A moment bootstrap for the extended Hubbard model on a chain with triangles, hexagons and five sites per cell at n = 1

Spin-½ electrons move on an infinite one-dimensional lattice with sites A, B, C, D and E in each cell. Each cell's bonds, with the far end's cell offset in brackets, are of four types:
  α: A–D, D–E
  β: B–C
  γ: B–D, C–D
  δ: A–E(1), E–A(1)
Coordination numbers are 3 for A and E, 2 for B and C, and 4 for D.

  H = Σ_bonds [−t T_ij + V q_i q_j] + Σ_sites (U/2) q_i²,

with T_ij = Σ_σ (c†_iσ c_jσ + h.c.) and q_i = n_i − 1. Here t = 1, V = −0.5 and U = 2. There is n = 1 electron per site, and e is the ground-state energy per site. Which families of operators raise the lower bound on e most?

Bounds on e are rounded outwards (lower ones down, upper ones up). Gaps and percentages come from the rounded bounds.

For any operators O_a, the matrix ⟨O_a† O_b⟩ is positive semidefinite. The expectation values (moments) of a ground state averaged over the symmetries of H obey this. So the least energy of all symmetric moments that do, and that have the given density, is a lower bound, which a sum of squares certifies. Sites are named by position, so B1 is site B of cell 1. The equations of motion
  [c↑(A1), H] = −[c↑(E0) + c↑(D1) + c↑(E2)] + 2(n↓(A1) − ½) c↑(A1) − 0.5 [q(E0) + q(D1) + q(E2)] c↑(A1),
  [c↑(B0), H] = 2(n↓(B0) − ½) c↑(B0) − [c↑(C0) + c↑(D0)] − 0.5 [q(C0) + q(D0)] c↑(B0),
  [c↑(D0), H] = −[c↑(A0) + c↑(B0) + c↑(C0) + c↑(E0)] + 2(n↓(D0) − ½) c↑(D0) − 0.5 [q(A0) + q(B0) + q(C0) + q(E0)] c↑(D0)
suggest which O to try.

Positive density matrices on single bonds, kept throughout, give e ≥ −2.0762. At that optimum the amplitudes g = ⟨c†_i↑ c_j↑⟩ around site D have Σg² = 4 × 0.47844² ≈ 0.916, above Pauli's limit ⟨n↑⟩(1 − ⟨n↑⟩) = 0.500 × 0.500 ≈ 0.250. Operators are taken from windows: those of radius 0 to 2, counted in bonds, around the sites A0 D0 hold 2, 7 and 13 sites. Taking as O every c_i and c†_i in the largest window gives −1.2900. That optimum has Σg² = 2 × 0.246² + 2 × 0.214² ≈ 0.213. The site is empty, spin up, spin down or doubly occupied with probabilities 0.057, 0.452, 0.452 and 0.039, for which Cauchy–Schwarz allows 0.452(√0.057 + √0.039)² ≈ 0.086, so no state has these moments. Adding b_iσ = (2n_i,−σ − 1)c_iσ gives −1.1629. With windows of radius 0, 1 and 2 this bound is −2.0762, −1.1941 and −1.1629.

Upper bounds come from trial states. Uncorrelated sites, filled at random so as to minimize just the on-site terms, have energy 0. A Hartree–Fock state (local spins up to 0.18, hardly any net spin) gives e ≤ −0.8477. Matrix-product states of bond dimension 16, 40 and 100 give e ≤ −0.8603, −0.9102 and −0.9323. A gap is the distance from a lower bound to −0.9323, relative to the energy 0.9323 gained over the uncorrelated sites.

Each round now tries every remaining family and keeps the best. One-site operators fill the window of radius 2, and the others that of radius 1, which has 7 bonds. Here a pair i, j is a bond; a triple i, j, k is any three connected sites; l is two bonds from i; S is the spin. Adjoints and all spin components are included. The 3-site ρ is the density matrix of the sites B0 C0 D0, A0 D0 E0, A0 B0 D0, A0 D0 E1 and A0 E1 A2. A ground state also has ⟨[H, O]⟩ = 0, which is tried for number-conserving O of low degree whose equation needs no new moments. Trials above a size limit were skipped. Each entry is the rise of the rounded lower bound, in percent of the distance 0.2306 from −1.1629 to the upper bound, and 0 stands for anything under 0.05.
family | new moments at first | round 1 | round 2 | round 3 | round 4 | round 5 | round 6
{n_i, n_i², S_i, c†_i c_j} | 169 | 49.4 | 8.4 | 0.5 | 0.2 | 0.2 | 0.1
{c_i c_i, c_i c_j} | 58 | 4.7 | 2.0 | 0 | 0.1 | 0 | 0
q_i c_j | 116 | 57.5 | kept | kept | kept | kept | kept
S_i c_j | 129 | 47.8 | 14.0 | kept | kept | kept | kept
c†_i c_j c_j | 117 | 26.0 | 9.1 | 2.6 | 1.2 | kept | kept
S_i S_j | 20 | 12.4 | 0 | 0 | 0 | 0 | 0
{c†_i b_j, b†_i b_j} | 186 | 17.9 | 1.0 | 0 | 0 | 0 | 0
S_i b_j | 129 | 31.9 | 3.8 | 1.8 | 0.5 | 0.2 | 0.1
c†_i c_j c_k | 577 | 43.5 | 11.3 | 5.0 | kept | kept | kept
q_i q_j c_k | 503 | 0 | 0.9 | 0.8 | not tried | not tried | not tried
q_i c_l | 142 | 0 | 4.7 | 1.7 | 0.8 | 0.8 | 0.8
S_i c_l | 163 | 0.3 | 1.6 | 1.0 | 0.6 | 0.4 | 0.4
3-site ρ | 284 | 52.9 | 12.2 | 2.0 | 0.3 | 0 | 0.1
⟨[H, O]⟩ = 0 | 0 | no equations | 0.2 | 0.7 | 0.9 | 1.0 | kept
Once q_i c_j is in, the gain from q_i c_l grows from 0% to 4.7%. Once q_i c_j is in, the gain from S_i c_l grows from 0.3% to 1.6%. Most of what {n_i, n_i², S_i, c†_i c_j} offered in round 1 is also supplied by q_i c_j. Most of what 3-site ρ offered in round 1 is also supplied by q_i c_j.

In the ladder each row adds to those above it. The last columns are some uncertified means at one optimum. Sums and limits use their unrounded values.
added | moments | largest matrix | seconds for this solve alone | lower bound | gap | T_ij on α | T_ij on γ | T_ij on δ | S_i·S_j on γ | S_i·S_j on δ | Σg² | its Cauchy–Schwarz limit
bonds only | 42 | 4 | <0.1 | −2.0762 | 123% | 1.914 | 1.914 | 1.914 | −0.484 | −0.484 | 0.916 | 0.229
c_i | 58 | 13 | <0.1 | −1.2900 | 38% | 0.985 | 0.858 | 1.119 | −0.678 | −0.678 | 0.213 | 0.086
b_i | 97 | 26 | <0.1 | −1.1629 | 25% | 1.024 | 0.772 | 1.057 | −0.429 | −0.448 | 0.206 | 0.238
q_i c_j | 213 | 40 | 0.1 | −1.0304 | 11% | 0.961 | 0.759 | 1.024 | −0.333 | −0.329 | 0.187 | 0.225
S_i c_j | 366 | 54 | 0.3 | −0.9981 | 7.1% | 1.021 | 0.702 | 1.006 | −0.067 | −0.154 | 0.192 | 0.233
c†_i c_j c_k | 1053 | 108 | 4 | −0.9866 | 5.8% | 1.037 | 0.684 | 0.998 | −0.052 | −0.143 | 0.193 | 0.236
c†_i c_j c_j | 1218 | 122 | 5 | −0.9839 | 5.5% | 1.039 | 0.675 | 0.996 | −0.050 | −0.142 | 0.192 | 0.237
⟨[H, O]⟩ = 0 | 1218 | 122 | 4 | −0.9816 | 5.3% | 1.049 | 0.675 | 0.987 | −0.050 | −0.137 | 0.194 | 0.236
q_i c_l | 1480 | 138 | 5 | −0.9798 | 5.1% | 1.048 | 0.670 | 0.991 | −0.048 | −0.138 | 0.193 | 0.236
A spin with four neighbours has Σ_j S_i·S_j ≥ −1.5. In the row 'q_i c_j', site D holds a spin with probability 0.658, which allows −0.987, yet the sum is −1.373. The later rows respect this to 0.01 at that site.

From the bound −0.9798 after round 6, leaving out c_i costs 0.0425; q_i c_j costs 0.0099; c†_i c_j c_k costs 0.0060; S_i c_j costs 0.0060; b_i costs 0.0055; c†_i c_j c_j costs 0.0025; ⟨[H, O]⟩ = 0 costs 0.0023; q_i c_l costs 0.0018.

The gap 0.0475 of the best bound splits among the terms of H by the difference of their uncertified means:
term | coefficient per site | mean in the bound | in the best trial state | part of the gap
q_i² on A and E | 0.4 | 0.387 | 0.383 | −0.002
q_i² on B and C | 0.4 | 0.314 | 0.307 | −0.003
q_i² on D | 0.2 | 0.380 | 0.387 | 0.001
T_ij on α bonds | −0.4 | 1.048 | 1.071 | −0.009
q_i q_j on α bonds | −0.2 | −0.086 | −0.094 | 0.002
T_ij on β bonds | −0.2 | 1.546 | 1.550 | −0.001
q_i q_j on β bonds | −0.1 | −0.184 | −0.186 | 0.0002
T_ij on γ bonds | −0.4 | 0.670 | 0.645 | 0.010
q_i q_j on γ bonds | −0.2 | −0.050 | −0.049 | −0.0002
T_ij on δ bonds | −0.4 | 0.991 | 0.863 | 0.051
q_i q_j on δ bonds | −0.2 | −0.054 | −0.047 | −0.001

Result: −0.9798 ≤ e ≤ −0.9323, a gap of 5.1%. The best mean-field energy found, −0.8477, is too high by 0.0846 to 0.1321.